Two strictly correlated electrons in a dot of 16 squares

In the continuous plane, the density ρ is constant on unit squares, listed with their lowest corners: A (1,0) 0.1, B (2,0) 0.2, C (3,0) 0.2, D (1,1) 0.1, E (2,1) 0.1, F (3,1) 0.2, G (0,2) 0.1, H (1,2) 0.1, J (2,2) 0.1, K (3,2) 0.1, L (4,2) 0.2, M (0,3) 0.1, P (1,3) 0.1, Q (2,3) 0.1, R (3,3) 0.1, Y (1,4) 0.1. Pairs at distance d repel with w = 1/d. V is the least mean repulsion of any plan, a joint distribution of the 2 positions with density ρ.

Bounds on V are rounded outwards (lower ones down, upper ones up). Gaps come from the printed numbers.

With ∫rρ = (5.1, 4.2) and ∫r²ρ ≈ 27.733, the mean d² of a pair is at most 2(27.733 − 43.65/2) ≈ 11.82, which would need a fixed centre of mass. As w is falling and convex in d², V ≥ 0.290.

A plan on cell centres becomes a continuous one, with the same distances, when all particles slide together across their cells. This one gives V ≤ 0.329:
probability | cells | d² | repulsion, rounded
0.1 | AK | 8 | 0.354
0.1 | BQ | 9 | 0.333
0.1 | BR | 10 | 0.316
0.1 | CJ | 5 | 0.447
0.1 | CP | 13 | 0.277
0.1 | DL | 10 | 0.316
0.1 | EY | 10 | 0.316
0.1 | FG | 10 | 0.316
0.1 | FM | 13 | 0.277
0.1 | HL | 9 | 0.333

For a lower bound, take any plan and round each coordinate up or down at random, independently and without bias, to a mesh of spacing h. That adds a variance of h²/6 on average, so if w″ ≤ κ the repulsion rises by at most κh²/6 for each pair and axis, or κh²/3 in all. Lowering 1/d to (3c² − d²)/(2c³) for d < c makes κ = 2/c³. Whatever the plan, each cell's weight goes equally to its corners, giving node occupations m. So for any potential u on the nodes, the rounded plan costs at least the mesh bound, Σmu + min(repulsion − Σu), minimized over all their configurations. For h = 1 and c = 3.2, with an optimal u rounded:
y = 0, x = 1, 2, 3, 4: m = 0.025, 0.075, 0.1, 0.05; u = 0.034, 0.073, 0.081, 0.042
y = 1, x = 1, 2, 3, 4: m = 0.05, 0.125, 0.175, 0.1; u = 0.078, 0.147, 0.154, 0.111
y = 2, x = 0, 1, 2, 3, 4, 5: m = 0.025, 0.075, 0.1, 0.125, 0.125, 0.05; u = 0.031, 0.112, 0.185, 0.2, 0.15, 0.069
y = 3, x = 0, 1, 2, 3, 4, 5: m = 0.05, 0.1, 0.1, 0.1, 0.1, 0.05; u = 0.023, 0.097, 0.166, 0.174, 0.131, 0.061
y = 4, x = 0, 1, 2, 3, 4: m = 0.025, 0.075, 0.075, 0.05, 0.025; u = 0.004, 0.054, 0.093, 0.1, 0.061
y = 5, x = 1, 2: m = 0.025, 0.025; u = 0, 0.019
Rounded down, Σmu is 0.2308 and the minimum is 0.0683, with particles at (1, 1) and (4, 3).

Finer meshes, with upper bounds from sliding plans across cells of side h (the best of which stands for V in gap/V), give
h | nodes | c | mesh bound | κh²/3, rounded up | V ≥ | V ≤ | gap/V | time
1 | 27 | 3.2 | 0.299 | 0.021 | 0.278 | 0.329 | 16% | 0.01 s
1/2 | 85 | 3 | 0.3091 | 0.0062 | 0.3029 | 0.3187 | 5.0% | 0.02 s
1/3 | 175 | 3 | 0.3099 | 0.0028 | 0.3071 | 0.3165 | 3.0% | 0.05 s
1/4 | 297 | 2.9 | 0.3116 | 0.0018 | 0.3098 | 0.3158 | 1.9% | 0.1 s
1/6 | 637 | 2.8 | 0.3129 | 0.0009 | 0.3120 | 0.3152 | 1.0% | 0.7 s
1/8 | 1105 | 2.8 | 0.31310 | 0.00048 | 0.31262 | 0.31502 | 0.76% | 2 s

Averages over the finest plan (uncertified):
one electron in | its partner's position | distance
A, around (1.5, 0.5) | (3.5, 2.7) | 3.0
B, around (2.5, 0.5) | (2.8, 3.5) | 3.2
C, around (3.5, 0.5) | (1.8, 3.1) | 3.1
D, around (1.5, 1.5) | (4.4, 2.6) | 3.1
E, around (2.5, 1.5) | (2.7, 4.0) | 3.2
F, around (3.5, 1.5) | (0.7, 3.2) | 3.4
G, around (0.5, 2.5) | (3.7, 1.9) | 3.3
H, around (1.5, 2.5) | (4.1, 1.3) | 3.1
J, around (2.5, 2.5) | (2.9, 0.8) | 2.8
K, around (3.5, 2.5) | (1.1, 1.0) | 3.1
L, around (4.5, 2.5) | (1.6, 1.7) | 3.1
M, around (0.5, 3.5) | (3.3, 1.6) | 3.4
P, around (1.5, 3.5) | (3.4, 0.8) | 3.4
Q, around (2.5, 3.5) | (2.8, 0.4) | 3.2
R, around (3.5, 3.5) | (2.2, 0.7) | 3.1
Y, around (1.5, 4.5) | (2.8, 1.3) | 3.5